The anatomy of a DQG certificate for the methylperoxy radical (CH₃OO), (7e, 7o)

The model geometry is Cs, with these bond lengths in Å: O1–O2 1.29; C–O2 1.43; C–H1 1.09; C–H2, C–H3 1.09. Angles: O1–O2–C 112°, H1–C–O2 106°, H2–C–O2 109°. Dihedrals: H2–C–O2–O1 −60°, H1–C–O2–O1 180°. H is the Coulomb Hamiltonian of 7 electrons in the 7 natural orbitals of a ²A″ CASSCF/cc-pVDZ solution, with 9 inner orbitals (7 a′, 2 a″) kept full. This finite model is defined by its integrals in double precision, and its lower bounds say nothing about the continuum.

Orbitals (Cs labels; main atomic weights):
1 (a′): σ(C–H1); C 2p 41%, H1 1s 40%
2 (a′): σ(C–O2); O2 2p 58%, C 2p 30%
3 (a′): σ(O1–O2); O1 2p 49%, O2 2p 46%
4 (a″): π*(O1–O2); O1 2p 86%, O2 2p 13%
5 (a′): σ*(O1–O2); O1 2p 41%, O2 2p 33%
6 (a′): σ*(C–O2); C 2p 40%, O2 2p 28%
7 (a′): σ*(C–H1); H1 1s 53%, C 2p 33%

The determinant Φ with occupations |2221000⟩ and unpaired spins up lies at −189.2108 hartree. E is H's lowest doublet eigenvalue, in millihartree (mEh) from there, and −E will be called the correlation energy. Which spin and symmetry blocks of the D, Q and G conditions carry the lower bound, and which squares hold its slack?

Energy bounds are rounded outwards (lower ones down, upper ones up). The gaps and percentages that follow come from the printed numbers, except the channels' shares in Φ and Ψ, which are rounded to add up to 100%.

⟨H⟩ is linear in the one- and two-electron density matrices (the moments), so its minimum under conditions that every state obeys is a lower bound, here certified in interval arithmetic. The minimizing moments are called the optimum. With annihilators a, occupations n = a†a and their total N, ⟨B†B⟩ ≥ 0 for any linear combination B of monomials aa (D), a†a† (Q) or a†a (G). For aaa (T1) or a†aa (T2), the three-electron terms cancel in ⟨B†B + BB†⟩ ≥ 0. T2′ is ⟨B†B + CC†⟩ ≥ 0, where C is of type a†aa and B adds single annihilators to it. The moments are averaged over the doublet (Φ's and Ψ's below, too), and obey the sum rules ⟨S²⟩ = 3/4 and ⟨X(N − 7)⟩ = 0 for X = 1 or a†a. So the 7 electrons form 15/2 singlet and 27/2 triplet pairs, as do the 7 holes. The singlet operators are P(p,q) = (a_p↑a_q↓ + a_q↑a_p↓)/√2, P(p,p) = a_p↑a_p↓ and C(p,q) = (a†_p↑a_q↑ + a†_p↓a_q↓)/√2, and the triplets are represented by R(p,q) = a_p↑a_q↑ and M(p,q) = a†_p↑a_q↓. Each condition thus splits into a singlet and a triplet channel, which are matrices with a row for each operator.

Full CI (364 ²A″ functions) gives a state Ψ with the leading weights |2221000⟩ 0.960, |2201200⟩ 0.014, |2021020⟩ 0.0072, |0221002⟩ 0.0065, |2111110⟩ 0.0022, |2021110⟩ 0.0015 and occupations 1.982, 1.974, 1.964, 1.000, 0.037, 0.025, 0.018. Ψ proves E ≤ −81.4469 and is numerically exact, so a lower bound's gap to that is its own slack. DQG gives E ≥ −87.97 in 0.4 s, a gap of 6.5231 mEh, or 8.0% of the correlation energy.

The multipliers found write H − L = Σ w B†B, with L the bound and w ≥ 0 in mEh, up to the sum rules and the spin average. So in Φ the squares add up to −L = 87.97 mEh. These are the largest, with the leading terms of each normalized B (all such details are uncertified).
block | terms of B that annihilate Φ | its other terms | w | ⟨B†B⟩ in Φ | product
G singlet A′ | 0.55 C(3,5) + 0.54 C(2,6) − 0.28 C(6,6) + … | −0.29 C(2,2) + 0.14 C(1,1) + 0.14 C(4,4) + 0.11 C(5,3) + 0.09 C(6,2) + … | 1543 | 0.022 | 33.9
G triplet A′ | 0.74 M(3,5) + 0.43 M(3,3) + 0.42 M(5,5) + … | −0.10 M(5,3) − 0.05 M(4,4) − 0.03 M(6,2) − 0.02 M(6,3) + 0.02 M(5,2) + … | 1172 | 0.012 | 14.1
G singlet A′ | 0.91 C(1,7) − 0.22 C(2,7) + 0.19 C(1,6) + … | −0.10 C(1,1) + 0.09 C(7,1) + 0.06 C(2,2) + 0.05 C(3,3) + 0.04 C(6,2) + … | 982 | 0.011 | 10.8
G triplet A′ | 0.62 M(2,6) − 0.42 M(2,2) − 0.42 M(6,6) + … | −0.07 M(6,2) − 0.04 M(7,1) + 0.03 M(4,4) − 0.02 M(6,1) + 0.02 M(5,2) + … | 749 | 0.0082 | 6.14
That is 74% of the sum.

In Ψ they add up to the gap, and the bound would be exact if every B annihilated Ψ. These are the largest there.
block | terms of B that annihilate Φ | its other terms | w | ⟨B†B⟩ in Ψ | product
G triplet A′ | 0.74 M(3,5) + 0.43 M(3,3) + 0.42 M(5,5) + … | −0.10 M(5,3) − 0.05 M(4,4) − 0.03 M(6,2) − 0.02 M(6,3) + 0.02 M(5,2) + … | 1172 | 0.00091 | 1.07
G singlet A′ | 0.55 C(3,5) + 0.54 C(2,6) − 0.28 C(6,6) + … | −0.29 C(2,2) + 0.14 C(1,1) + 0.14 C(4,4) + 0.11 C(5,3) + 0.09 C(6,2) + … | 1543 | 0.00034 | 0.525
G singlet A′ | 0.41 C(7,7) − 0.38 C(5,5) − 0.37 C(3,5) + … | 0.39 C(1,1) − 0.37 C(3,3) − 0.19 C(4,4) + 0.07 C(2,2) + … | 1809 | 0.00026 | 0.470
G triplet A′ | 0.62 M(2,6) − 0.42 M(2,2) − 0.42 M(6,6) + … | −0.07 M(6,2) − 0.04 M(7,1) + 0.03 M(4,4) − 0.02 M(6,1) + 0.02 M(5,2) + … | 749 | 0.00062 | 0.464
That is 39% of the sum.

Each channel's share of those two sums, over all its squares before rounding, and the bound without it:
channel | rows | in Φ | in Ψ | E ≥ without it | factor on the gap
D singlet | 28 | 5% | 10% | −91.36 | ×1.52
D triplet | 21 | < 1% | 5% | −88.29 | ×1.05
Q singlet | 28 | 6% | 5% | −90.56 | ×1.40
Q triplet | 21 | < 1% | 1% | −87.98 | ×1.00
G singlet | 49 | 60% | 43% | −457 | ×57.6
G triplet | 49 | 29% | 36% | −101.27 | ×3.04

Without the G singlet, the optimum violates G, for example on orbitals 2 [σ(C–O2)], 4 [π*(O1–O2)], 6 [σ*(C–O2)] and 7 [σ*(C–H1)]. Take B₁ = n₄↑, B₂ = n₇↓ and B₃ = a†₂↑a₆↑.
rounded mean of | Ψ | optimum
B₁†B₁ = n₄↑ | 0.500 | 0.500
B₂†B₂ = n₇↓ | 0.009 | 0.292
B₃†B₃ = (1−n₂↑)n₆↑ = n₆↑ − n₂↑n₆↑ | 0.011 | 0.129
B₁†B₂ = n₄↑n₇↓ | 0.005 | 0.286
B₁†B₃ = n₄↑a†₂↑a₆↑ | −0.001 | 0.202
B₂†B₃ = n₇↓a†₂↑a₆↑ | 0.000 | −0.120
For B = B₁ − B₂ − B₃, the last column gives ⟨B†B⟩ = 0.500 + 0.292 + 0.129 − 2×0.286 − 2×0.202 − 2×0.120 = −0.295, against 0.512 in Ψ.

Without the G triplet, the optimum violates G, for example on orbitals 3 [σ(O1–O2)] and 5 [σ*(O1–O2)]. Take B₁ = a†₅↑a₃↓ and B₂ = a†₃↑a₅↓.
rounded mean of | Ψ | optimum
B₁†B₁ = n₃↓(1−n₅↑) = n₃↓ − n₃↓n₅↑ | 0.979 | 0.976
B₂†B₂ = (1−n₃↑)n₅↓ = n₅↓ − n₃↑n₅↓ | 0.015 | 0.008
B₁†B₂ = a†₃↓a₅↑a†₃↑a₅↓ = −a†₃↑a†₃↓a₅↓a₅↑ | 0.117 | 0.138
In the last column the cross term's size exceeds the Cauchy–Schwarz limit √(0.976×0.008) = 0.088. For B = B₁ − 5B₂, ⟨B†B⟩ = 0.976 + 25×0.008 − 10×0.138 = −0.204, against 0.184 in Ψ.

Without the D singlet, the optimum violates D, for example on orbitals 4 [π*(O1–O2)] and 5 [σ*(O1–O2)]. Take B₁ = a₅↓a₅↑ and B₂ = a₄↓a₄↑.
rounded mean of | Ψ | optimum
B₁†B₁ = n₅↑n₅↓ | 0.015 | 0.018
B₂†B₂ = n₄↑n₄↓ | 0.000 | 0.003
B₁†B₂ = a†₅↑a†₅↓a₄↓a₄↑ | 0.000 | −0.054
In the last column the cross term's size exceeds the Cauchy–Schwarz limit √(0.018×0.003) = 0.007. For B = B₁ + B₂, ⟨B†B⟩ = 0.018 + 0.003 − 2×0.054 = −0.087, against 0.015 in Ψ.

Without the Q singlet, the optimum violates Q, for example on orbitals 3 [σ(O1–O2)] and 4 [π*(O1–O2)]. Take B₁ = a†₃↑a†₃↓ and B₂ = a†₄↑a†₄↓.
rounded mean of | Ψ | optimum
B₁†B₁ = (1−n₃↑)(1−n₃↓) = 1 − n₃↑ − n₃↓ + n₃↑n₃↓ | 0.015 | 0.019
B₂†B₂ = (1−n₄↑)(1−n₄↓) = 1 − n₄↑ − n₄↓ + n₄↑n₄↓ | 0.000 | −0.001
B₁†B₂ = a₃↓a₃↑a†₄↑a†₄↓ = a†₄↑a†₄↓a₃↓a₃↑ | 0.000 | −0.037
The last column's −0.001 for B₂ is already impossible, and the cross term makes it worse. For B = B₁ + B₂, ⟨B†B⟩ = 0.019 − 0.001 − 2×0.037 = −0.056, against 0.015 in Ψ.

Without the D triplet, the optimum violates D, for example on orbitals 1 [σ(C–H1)], 2 [σ(C–O2)], 6 [σ*(C–O2)] and 7 [σ*(C–H1)]. Take B₁ = a₆↑a₁↑, B₂ = a₇↑a₂↑ and B₃ = a₇↑a₁↑.
rounded mean of | Ψ | optimum
B₁†B₁ = n₁↑n₆↑ | 0.01156 | 0.01059
B₂†B₂ = n₂↑n₇↑ | 0.00799 | 0.00674
B₃†B₃ = n₁↑n₇↑ | 0.00101 | 0.00079
B₁†B₂ = a†₁↑a†₆↑a₇↑a₂↑ | −0.00214 | −0.00356
B₁†B₃ = n₁↑a†₆↑a₇↑ | −0.00185 | −0.00293
B₂†B₃ = n₇↑a†₂↑a₁↑ | 0.00214 | 0.00227
For B = B₁ − B₂ + 4B₃, the last column gives ⟨B†B⟩ = 0.01059 + 0.00674 + 16×0.00079 + 2×0.00356 − 8×0.00293 − 8×0.00227 = −0.00451, against 0.00807 in Ψ.

Dropping a single symmetry block of G gives these lower bounds, and factors on the gap.
symmetry | rows | singlet | triplet
A′ | 37 | −456 (×57.4) | −101.27 (×3.04)
A″ | 12 | −87.97 (×1.00) | −87.97 (×1.00)

Adding three-index channels to DQG, one at a time:
added | rows | E ≥ | gap closed | seconds
T1 doublet | 112 | −82.788 | 79% | 0.7
T1 quartet | 35 | −87.19 | 12% | 0.4
T2′ doublet | 350 | −81.6018 | 98% | 3.3
T2′ quartet | 147 | −83.158 | 74% | 0.8
all four | 644 | −81.5997 | 98% | 4.7